What spin conditions add to a lower bound

Example 1: ScH₂F₂⁻, in the valence orbitals of 6-31G

ScH₂F₂⁻, tetrahedral at the metal. Its nuclei are fixed at these points, in Å:
Sc 0 0 0.434
H2 0 1.453 1.462
H3 0 −1.453 1.462
F4 1.56 0 −0.669
F5 −1.56 0 −0.669
We keep 20 electrons in 16 localized RHF/6-31G valence orbitals, freeze 22 core electrons and leave out everything beyond the span of the intrinsic atomic orbitals (built on a minimal ANO-RCC basis, with no 4p shell on Sc). Filled in Hartree–Fock: 1 = σ(Sc–H2), 2 = σ(Sc–H3), 3 = σ(Sc–F4), 4 = σ(Sc–F5), 5 = sp(F4), 6 = p(F4), 7 = py(F4), 8 = sp(F5), 9 = p(F5), 10 = py(F5). Empty: 11 = dz²(Sc), 12 = dxy(Sc), 13 = sd(Sc), 14 = dxz(Sc), 15 = dyz(Sc), 16 = σ*(H2–Sc–H3).

H is the Hamiltonian in these orbitals, defined by its integrals rounded to doubles, and E(singlet), E(triplet) and E(quintet) are its lowest energies at those spins, in this finite basis and not the continuum. Energies are in millihartree, measured from the Hartree–Fock energy, rounded to −959.90961 hartree. Hartree–Fock means the solution that our iterations reach, which need not be the lowest. Bounds are proved, rounding errors included, and other numbers are only computed. The bounds are rounded outwards, and the windows between them come from the printed numbers. A solve can stop short of its optimum, usually by under 0.1 millihartree, so two solves of the same program can differ slightly.

A lower bound L comes from a semidefinite program that writes H − L as a sum of squares, plus terms that vanish at this electron number and spin. The P, Q and G conditions supply the squares O†O in which O is a sum of terms a_p a_q (P), of terms a†_p a†_q (Q), or of terms a†_p a_q and a constant (G). The T2′ condition supplies (C + u)†(C + u) + (C + v)(C + v)†, whose three-body parts cancel. Here C is a sum of cubic terms a†_p a_q a_r, and u and v are sums of single annihilators. The T1 condition supplies C†C + CC† with C a sum of terms a_p a_q a_r. The dual program minimizes the energy over one- and two-electron density matrices that give the vanishing terms a zero mean and no allowed square a negative one. No real state need have these relaxed density matrices.

Upper bounds come from selected-CI trial states of up to about a million determinants. For each state we try two or more choices of orbitals and starting point, suggested by a rough solve at its spin with the part of T2′ defined below, and keep the most promising. The number in brackets after each upper bound is the state's second-order perturbation correction, which estimates how far the bound is from the truth, unless the search has missed a lower state. Where a second-order correction has too many terms to sum, we estimate it from a random sample of them. After the rough solve, each solve starts near the trial state's density matrices or from an earlier solution, so a relaxed value that hardly affects the lower bound can stay too close to the trial state's.

The vanishing terms have the form X Y, where Y annihilates the state and X is any one-electron operator or constant. Y = N̂ − N is always available. What else we may use depends on which state of total spin S we choose to describe.
- None of them. We average over a spin multiplet and say nothing of its S. The density matrices are then spin-symmetric, which makes the program small, but the bound holds for all spins at once.
- Singlet. We also use Y = S₊, S₋ and S_z, at no extra cost.
- S_z. We take a state with S_z = S and use Y = N̂↑ − N↑ and N̂↓ − N↓. That takes about three times as many variables, and the bound holds for every spin from S up.
- Mean of S². We average over the multiplet, and use Y = Ŝ² − S(S + 1) with a constant X, which keeps the program small.
- Highest weight. We take the state with S_z = S, and use Y = S₊ as well.
Below, T2′ means its doublet part, in which C has spin ½, for a singlet or an average, and otherwise its terms that change S_z by ½. All cubic conditions means T1 and the whole of T2′. Where the relaxed occupations differ greatly from the trial state's, either the search for a trial state has missed a lower state, or the conditions don't fix the occupations, as often happens when several states have similar energies.

To gauge the correlation, we look at some of the strongest pair excitations, which move both electrons of a filled orbital i to an empty one a. Each couples to Hartree–Fock by K = (ia|ia) and lies Δ above it, so mixing in that one alone changes the energy by Δ/2 − √(Δ²/4 + K²).
Pair excitation: σ(Sc–H3) → σ*(H2–Sc–H3) has K = 44 and Δ = 1163, which give −1.7.

The singlet, with S(S + 1) = 0, has E(singlet) ≤ −29.59 (−0.01).
spin condition | squares | relaxed ⟨Ŝ²⟩ | E(singlet) ≥ | window
none | P, Q and G | 0.00 | −35.45 | 5.86
none | with T2′ | 0.00 | −29.78 | 0.19
none | with all cubic conditions | 0.00 | −29.78 | 0.19
singlet | P, Q and G | 0.00 | −35.32 | 5.73
singlet | with T2′ | 0.00 | −29.78 | 0.19
Some orbitals' occupations, with the singlet condition:
orbital | trial state | relaxed, with P, Q and G | relaxed, with T2′
σ(Sc–H2) | 1.99 | 1.99 | 1.99
σ(Sc–H3) | 1.99 | 1.99 | 1.99
dyz(Sc) | 0.01 | 0.01 | 0.01
σ*(H2–Sc–H3) | 0.01 | 0.01 | 0.01

The triplet, with S(S + 1) = 2, has E(triplet) ≤ 210.32 (−0.01).
spin condition | squares | relaxed ⟨Ŝ²⟩ | E(triplet) ≥ | window
S_z | P, Q and G | 2.00 | 204.85 | 5.47
S_z | with T2′ | 2.00 | 210.07 | 0.25
mean of S² | P, Q and G | 2.00 | 105.10 | 105.22
mean of S² | with T2′ | 2.00 | 120.78 | 89.54
mean of S² | with all cubic conditions | 2.00 | 121.00 | 89.32
highest weight | P, Q and G | 2.00 | 204.97 | 5.35
highest weight | with T2′ | 2.00 | 210.08 | 0.24
Some orbitals' occupations and spin densities n↑ − n↓, with the highest-weight condition:
orbital | trial state | relaxed, with P, Q and G | relaxed, with T2′
σ(Sc–H2) | 1.47, 0.48 | 1.48, 0.48 | 1.47, 0.49
σ(Sc–H3) | 1.47, 0.48 | 1.48, 0.48 | 1.48, 0.48
dz²(Sc) | 0.99, 0.99 | 0.97, 0.97 | 0.99, 0.98
dxy(Sc) | 0.00, 0.00 | 0.02, 0.01 | 0.01, 0.00
dyz(Sc) | 0.02, 0.02 | 0.03, 0.02 | 0.02, 0.02
σ*(H2–Sc–H3) | 0.03, 0.03 | 0.04, 0.03 | 0.03, 0.03

The quintet, with S(S + 1) = 6, has E(quintet) ≤ 548.86 (−0.01).
spin condition | squares | relaxed ⟨Ŝ²⟩ | E(quintet) ≥ | window
S_z | P, Q and G | 6.00 | 546.18 | 2.68
S_z | with T2′ | 6.00 | 548.77 | 0.09
mean of S² | P, Q and G | 6.00 | 415.88 | 132.98
mean of S² | with T2′ | 6.00 | 430.63 | 118.23
mean of S² | with all cubic conditions | 6.00 | 430.84 | 118.02
highest weight | P, Q and G | 6.00 | 546.28 | 2.58
highest weight | with T2′ | 6.00 | 548.77 | 0.09
Some orbitals' occupations and spin densities n↑ − n↓, with the highest-weight condition:
orbital | trial state | relaxed, with P, Q and G | relaxed, with T2′
σ(Sc–H2) | 0.98, 0.97 | 0.98, 0.97 | 0.98, 0.97
σ(Sc–H3) | 0.98, 0.97 | 0.98, 0.97 | 0.98, 0.97
σ(Sc–F4) | 1.99, 0.00 | 1.99, 0.00 | 1.99, 0.00
dz²(Sc) | 0.98, 0.97 | 0.97, 0.97 | 0.98, 0.97
dxy(Sc) | 0.01, 0.00 | 0.08, 0.08 | 0.01, 0.00
sd(Sc) | 0.31, 0.30 | 0.29, 0.28 | 0.31, 0.30
dyz(Sc) | 0.03, 0.03 | 0.04, 0.03 | 0.03, 0.03
σ*(H2–Sc–H3) | 0.73, 0.73 | 0.68, 0.68 | 0.73, 0.73

The best bounds in each spin's table give 239.67 ≤ E(triplet) − E(singlet) ≤ 240.10 and 338.45 ≤ E(quintet) − E(triplet) ≤ 338.78. So the singlet is the lowest of these. The triplet's bound with the S_z condition, 210.07, covers every higher spin too, so the ground state of H is a singlet.

Example 2: phosphine borane, in the valence orbitals of 6-31G

The definitions and methods carry over from above, with every symbol now referring to this example.

Phosphine borane (BH₆P, SMILES [BH3-][PH3+]). Its nuclei are fixed at these points, in Å:
B 0 1.366 0
P 0 −0.54 0
H3 −0.576 1.669 −0.998
H4 −0.576 1.669 0.998
H5 1.152 1.669 0
H6 0.596 −1.247 −1.033
H7 0.596 −1.247 1.033
H8 −1.193 −1.247 0
We keep 14 electrons in 14 localized RHF/6-31G valence orbitals, freeze 12 core electrons and leave out everything beyond the span of the intrinsic atomic orbitals (built on a minimal ANO-RCC basis). Filled in Hartree–Fock: 1 = σ(B–P), 2 = σ(B–H3), 3 = σ(B–H4), 4 = σ(B–H5), 5 = σ(P–H6), 6 = σ(P–H7), 7 = σ(P–H8). Empty: 8 = σ*(B–P), 9 = σ*(B–H3), 10 = σ*(B–H4), 11 = σ*(B–H5), 12 = σ*(P–H6), 13 = σ*(P–H7), 14 = σ*(P–H8).

Energies are in millihartree, measured from the Hartree–Fock energy, rounded to −368.77457 hartree.

Pair excitations: σ(P–H8) → σ*(P–H8) has K = 135 and Δ = 1339, which give −13.5; σ(B–H3) → σ*(B–H3) has K = 139 and Δ = 1570, which give −12.2; σ(B–P) → σ*(B–P) has K = 83 and Δ = 1521, which give −4.5.

The singlet, with S(S + 1) = 0, has E(singlet) ≤ −112.06 (0.00).
spin condition | squares | relaxed ⟨Ŝ²⟩ | E(singlet) ≥ | window
none | P, Q and G | 0.00 | −155.56 | 43.50
none | with T2′ | 0.00 | −112.79 | 0.73
none | with all cubic conditions | 0.00 | −112.79 | 0.73
singlet | P, Q and G | 0.00 | −155.49 | 43.43
singlet | with T2′ | 0.00 | −112.79 | 0.73
Some orbitals' occupations, with the singlet condition:
orbital | trial state | relaxed, with P, Q and G | relaxed, with T2′
σ(B–P) | 1.98 | 1.97 | 1.98
σ*(P–H6) | 0.03 | 0.04 | 0.03
σ*(P–H7) | 0.03 | 0.04 | 0.03
σ*(P–H8) | 0.03 | 0.04 | 0.03

The triplet, with S(S + 1) = 2, has E(triplet) ≤ 298.56 (−0.02).
spin condition | squares | relaxed ⟨Ŝ²⟩ | E(triplet) ≥ | window
S_z | P, Q and G | 2.01 | 221.44 | 77.12
S_z | with T2′ | 2.05 | 289.46 | 9.10
mean of S² | P, Q and G | 2.00 | −76.25 | 374.81
mean of S² | with T2′ | 2.00 | 9.88 | 288.68
mean of S² | with all cubic conditions | 2.00 | 11.11 | 287.45
highest weight | P, Q and G | 2.00 | 221.66 | 76.90
highest weight | with T2′ | 2.00 | 289.78 | 8.78
Some orbitals' occupations and spin densities n↑ − n↓, with the highest-weight condition:
orbital | trial state | relaxed, with P, Q and G | relaxed, with T2′
σ(P–H6) | 1.76, 0.22 | 1.83, 0.13 | 1.81, 0.16
σ(P–H7) | 1.76, 0.22 | 1.83, 0.13 | 1.81, 0.16
σ(P–H8) | 1.75, 0.23 | 1.83, 0.14 | 1.81, 0.17
σ*(P–H6) | 0.33, 0.30 | 0.28, 0.24 | 0.29, 0.26
σ*(P–H7) | 0.33, 0.30 | 0.28, 0.24 | 0.29, 0.26
σ*(P–H8) | 0.35, 0.32 | 0.29, 0.24 | 0.30, 0.27

The quintet, with S(S + 1) = 6, has E(quintet) ≤ 689.01 (−0.02).
spin condition | squares | relaxed ⟨Ŝ²⟩ | E(quintet) ≥ | window
S_z | P, Q and G | 6.01 | 612.00 | 77.01
S_z | with T2′ | 6.03 | 676.63 | 12.38
mean of S² | P, Q and G | 6.00 | 159.78 | 529.23
mean of S² | with T2′ | 6.00 | 274.60 | 414.41
mean of S² | with all cubic conditions | 6.00 | 276.92 | 412.09
highest weight | P, Q and G | 6.00 | 612.19 | 76.82
highest weight | with T2′ | 6.00 | 676.81 | 12.20
Some orbitals' occupations and spin densities n↑ − n↓, with the highest-weight condition:
orbital | trial state | relaxed, with P, Q and G | relaxed, with T2′
σ(B–P) | 1.35, 0.63 | 1.46, 0.51 | 1.41, 0.57
σ(P–H6) | 1.75, 0.23 | 1.71, 0.27 | 1.71, 0.27
σ(P–H7) | 1.75, 0.23 | 1.71, 0.27 | 1.72, 0.27
σ(P–H8) | 1.75, 0.24 | 1.70, 0.27 | 1.71, 0.27
σ*(B–P) | 0.76, 0.75 | 0.62, 0.59 | 0.65, 0.63
σ*(P–H6) | 0.41, 0.38 | 0.46, 0.43 | 0.45, 0.42
σ*(P–H7) | 0.41, 0.38 | 0.46, 0.43 | 0.45, 0.42
σ*(P–H8) | 0.42, 0.39 | 0.46, 0.43 | 0.46, 0.43

The best bounds in each spin's table give 401.84 ≤ E(triplet) − E(singlet) ≤ 411.35 and 378.25 ≤ E(quintet) − E(triplet) ≤ 399.23. So the singlet is the lowest of these. The triplet's bound with the S_z condition, 289.46, covers every higher spin too, so the ground state of H is a singlet.

Example 3: the acetaldehyde enolate with its C2–O bond stretched to 1.75 Å, in the valence orbitals of 6-31G

The definitions and methods carry over from above, with every symbol now referring to this example.

The acetaldehyde enolate (C₂H₃O⁻, SMILES C=C[O-], with its heavy atoms numbered from the left), with its C2–O bond stretched from 1.26 to 1.75 Å. Its nuclei are fixed at these points, in Å:
C1 0.09 −1.311 0
C2 −0.43 −0.061 0
O 0.374 1.494 0
H4 −0.546 −2.188 0
H5 1.158 −1.487 0
H6 −1.57 −0.047 0
We keep 18 electrons in 15 localized RHF/6-31G valence orbitals, freeze 6 core electrons and leave out everything beyond the span of the intrinsic atomic orbitals (built on a minimal ANO-RCC basis). Filled in Hartree–Fock: 1 = σ(C1–C2), 2 = πz(C1–C2), 3 = σ(C1–H4), 4 = σ(C1–H5), 5 = σ(C2–O), 6 = σ(C2–H6), 7 = s(O), 8 = p(O), 9 = pz(O). Empty: 10 = σ*(C1–C2), 11 = πz*(C1–C2), 12 = σ*(C1–H4), 13 = σ*(C1–H5), 14 = σ*(C2–O), 15 = σ*(C2–H6).

Energies are in millihartree, measured from the Hartree–Fock energy, rounded to −152.13650 hartree.

Pair excitations: σ(C2–O) → σ*(C2–O) has K = 183 and Δ = 1082, which give −30.1; πz(C1–C2) → πz*(C1–C2) has K = 129 and Δ = 671, which give −23.9; σ(C2–H6) → σ*(C2–H6) has K = 158 and Δ = 1620, which give −15.3.

The singlet, with S(S + 1) = 0, has E(singlet) ≤ −182.81 (0.00).
spin condition | squares | relaxed ⟨Ŝ²⟩ | E(singlet) ≥ | window
none | P, Q and G | 0.04 | −237.02 | 54.21
none | with T2′ | 0.00 | −185.11 | 2.30
none | with all cubic conditions | 0.00 | −185.11 | 2.30
singlet | P, Q and G | 0.00 | −236.29 | 53.48
singlet | with T2′ | 0.00 | −185.11 | 2.30
Some orbitals' occupations, with the singlet condition:
orbital | trial state | relaxed, with P, Q and G | relaxed, with T2′
πz(C1–C2) | 1.93 | 1.91 | 1.93
σ(C2–O) | 1.92 | 1.90 | 1.91
πz*(C1–C2) | 0.10 | 0.14 | 0.11
σ*(C2–O) | 0.09 | 0.12 | 0.10

The triplet, with S(S + 1) = 2, has E(triplet) ≤ −26.40 (0.00).
spin condition | squares | relaxed ⟨Ŝ²⟩ | E(triplet) ≥ | window
S_z | P, Q and G | 2.04 | −90.65 | 64.25
S_z | with T2′ | 2.04 | −29.41 | 3.01
mean of S² | P, Q and G | 2.00 | −170.78 | 144.38
mean of S² | with T2′ | 2.00 | −94.29 | 67.89
mean of S² | with all cubic conditions | 2.00 | −88.75 | 62.35
highest weight | P, Q and G | 2.00 | −89.69 | 63.29
highest weight | with T2′ | 2.00 | −29.10 | 2.70
Some orbitals' occupations and spin densities n↑ − n↓, with the highest-weight condition:
orbital | trial state | relaxed, with P, Q and G | relaxed, with T2′
πz(C1–C2) | 1.93, 0.00 | 1.81, 0.13 | 1.90, 0.03
σ(C2–O) | 1.96, 0.03 | 1.89, 0.05 | 1.94, 0.04
p(O) | 1.00, 0.99 | 1.58, 0.41 | 1.28, 0.72
pz(O) | 1.99, 0.00 | 1.54, 0.45 | 1.75, 0.24
πz*(C1–C2) | 0.08, 0.01 | 0.42, 0.33 | 0.17, 0.09
σ*(C2–O) | 1.01, 0.92 | 0.75, 0.59 | 0.94, 0.83

The quintet, with S(S + 1) = 6, has E(quintet) ≤ 170.95 (0.00).
spin condition | squares | relaxed ⟨Ŝ²⟩ | E(quintet) ≥ | window
S_z | P, Q and G | 6.02 | 131.20 | 39.75
S_z | with T2′ | 6.00 | 169.69 | 1.26
mean of S² | P, Q and G | 6.00 | 54.01 | 116.94
mean of S² | with T2′ | 6.00 | 136.49 | 34.46
mean of S² | with all cubic conditions | 6.00 | 144.19 | 26.76
highest weight | P, Q and G | 6.00 | 131.88 | 39.07
highest weight | with T2′ | 6.00 | 169.71 | 1.24
Some orbitals' occupations and spin densities n↑ − n↓, with the highest-weight condition:
orbital | trial state | relaxed, with P, Q and G | relaxed, with T2′
πz(C1–C2) | 1.08, 0.91 | 1.19, 0.80 | 1.10, 0.90
σ(C2–O) | 1.93, 0.06 | 1.87, 0.12 | 1.92, 0.07
σ(C2–H6) | 1.97, 0.01 | 1.95, 0.02 | 1.96, 0.01
p(O) | 1.01, 0.99 | 1.09, 0.91 | 1.02, 0.98
pz(O) | 1.92, 0.08 | 1.78, 0.22 | 1.90, 0.10
πz*(C1–C2) | 1.00, 0.99 | 0.99, 0.97 | 1.00, 0.98
σ*(C1–H4) | 0.04, 0.02 | 0.05, 0.03 | 0.04, 0.02
σ*(C2–O) | 1.04, 0.89 | 1.05, 0.85 | 1.04, 0.88

The best bounds in each spin's table give 153.71 ≤ E(triplet) − E(singlet) ≤ 158.71 and 196.11 ≤ E(quintet) − E(triplet) ≤ 200.05. So the singlet is the lowest of these. The triplet's bound with the S_z condition, −29.41, covers every higher spin too, so the ground state of H is a singlet.

Example 4: the cation C₂H₅OSi⁺ (SMILES C[C+]=[SiH]O), in the valence orbitals of 6-31G

The definitions and methods carry over from above, with every symbol now referring to this example.

The cation C₂H₅OSi⁺ (SMILES C[C+]=[SiH]O, with its heavy atoms numbered from the left). Its nuclei are fixed at these points, in Å:
C1 −0.173 −0.133 −2.254
C2 0.359 −0.271 −0.952
Si 0.023 0.501 0.671
O −0.093 −0.577 1.814
H5 0.704 0.427 −2.651
H6 −1.08 0.443 −2.442
H7 −0.127 −1.059 −2.838
H8 −0.119 1.752 1.376
H9 −0.068 −1.532 1.883
We keep 22 electrons in 21 localized RHF/6-31G valence orbitals, freeze 16 core electrons and leave out everything beyond the span of the intrinsic atomic orbitals (built on a minimal ANO-RCC basis). Filled in Hartree–Fock: 1 = σ(C1–C2), 2 = σ(C1–H5), 3 = σ(C1–H6), 4 = σ(C1–H7), 5 = sp(C2), 6 = σ(C2–Si), 7 = σ(Si–O), 8 = σ(Si–H8), 9 = sp(O), 10 = p(O), 11 = σ(O–H9). Empty: 12 = σ*(C1–C2), 13 = σ*(C1–H5), 14 = σ*(C1–H6), 15 = σ*(C1–H7), 16 = p(C2), 17 = σ*(C2–Si), 18 = p(Si), 19 = σ*(Si–O), 20 = σ*(Si–H8), 21 = σ*(O–H9).

Energies are in millihartree, measured from the Hartree–Fock energy, rounded to −441.92995 hartree.

Pair excitations: σ(O–H9) → σ*(O–H9) has K = 178 and Δ = 2141, which give −14.7; σ(C1–H6) → σ*(C1–H6) has K = 157 and Δ = 1731, which give −14.1; σ(C1–H7) → σ*(C1–H7) has K = 154 and Δ = 1684, which give −14.0.

The singlet, with S(S + 1) = 0, has E(singlet) ≤ −209.64 (−1.0).
spin condition | squares | relaxed ⟨Ŝ²⟩ | E(singlet) ≥ | window
none | P, Q and G | 1.12 | −328.07 | 118.43
none | with T2′ | 1.90 | −226.21 | 16.57
none | with all cubic conditions | 1.93 | −225.90 | 16.26
singlet | P, Q and G | 0.00 | −313.71 | 104.07
singlet | with T2′ | 0.00 | −214.80 | 5.16
Some orbitals' occupations, with the singlet condition:
orbital | trial state | relaxed, with P, Q and G | relaxed, with T2′
sp(C2) | 1.91 | 1.68 | 1.88
σ(C2–Si) | 1.96 | 1.91 | 1.95
p(C2) | 0.07 | 0.30 | 0.09
p(Si) | 0.06 | 0.17 | 0.08

The triplet, with S(S + 1) = 2, has E(triplet) ≤ −218.47 (−1.8).
spin condition | squares | relaxed ⟨Ŝ²⟩ | E(triplet) ≥ | window
S_z | P, Q and G | 2.04 | −300.31 | 81.84
S_z | with T2′ | 2.01 | −222.74 | 4.27
mean of S² | P, Q and G | 2.00 | −323.80 | 105.33
mean of S² | with T2′ | 2.00 | −226.15 | 7.68
mean of S² | with all cubic conditions | 2.00 | −225.84 | 7.37
highest weight | P, Q and G | 2.00 | −299.47 | 81.00
highest weight | with T2′ | 2.00 | −222.65 | 4.18
Some orbitals' occupations and spin densities n↑ − n↓, with the highest-weight condition:
orbital | trial state | relaxed, with P, Q and G | relaxed, with T2′
σ(C1–H6) | 1.95, 0.03 | 1.93, 0.04 | 1.94, 0.03
sp(C2) | 1.16, 0.82 | 1.19, 0.76 | 1.16, 0.81
σ(C2–Si) | 1.86, 0.11 | 1.84, 0.11 | 1.86, 0.11
p(O) | 1.96, 0.02 | 1.93, 0.03 | 1.95, 0.02
p(C2) | 0.85, 0.83 | 0.82, 0.77 | 0.85, 0.83
p(Si) | 0.15, 0.11 | 0.22, 0.16 | 0.16, 0.11

The quintet, with S(S + 1) = 6, has E(quintet) ≤ 20.29 (−2.9).
spin condition | squares | relaxed ⟨Ŝ²⟩ | E(quintet) ≥ | window
S_z | P, Q and G | 6.03 | −60.75 | 81.04
S_z | with T2′ | 6.01 | 13.94 | 6.35
mean of S² | P, Q and G | 6.00 | −218.82 | 239.11
mean of S² | with T2′ | 6.00 | −75.29 | 95.58
mean of S² | with all cubic conditions | 6.00 | −71.08 | 91.37
highest weight | P, Q and G | 6.00 | −60.27 | 80.56
highest weight | with T2′ | 6.00 | 14.02 | 6.27
Some orbitals' occupations and spin densities n↑ − n↓, with the highest-weight condition:
orbital | trial state | relaxed, with P, Q and G | relaxed, with T2′
σ(C1–C2) | 1.91, 0.07 | 1.87, 0.10 | 1.90, 0.08
sp(C2) | 1.12, 0.88 | 1.14, 0.84 | 1.12, 0.87
σ(C2–Si) | 1.68, 0.30 | 1.69, 0.27 | 1.68, 0.29
sp(O) | 1.45, 0.54 | 1.58, 0.40 | 1.47, 0.51
p(O) | 1.96, 0.04 | 1.86, 0.14 | 1.94, 0.06
p(C2) | 0.93, 0.91 | 0.91, 0.87 | 0.93, 0.91
p(Si) | 0.88, 0.84 | 0.85, 0.80 | 0.87, 0.83
σ*(Si–O) | 0.17, 0.15 | 0.19, 0.16 | 0.18, 0.15

The best bounds in each spin's table give −13.01 ≤ E(triplet) − E(singlet) ≤ −3.67 and 232.49 ≤ E(quintet) − E(triplet) ≤ 242.94. So the triplet is the lowest of these. The quintet's bound with the S_z condition, 13.94, covers every higher spin too, so the ground state of H is a triplet.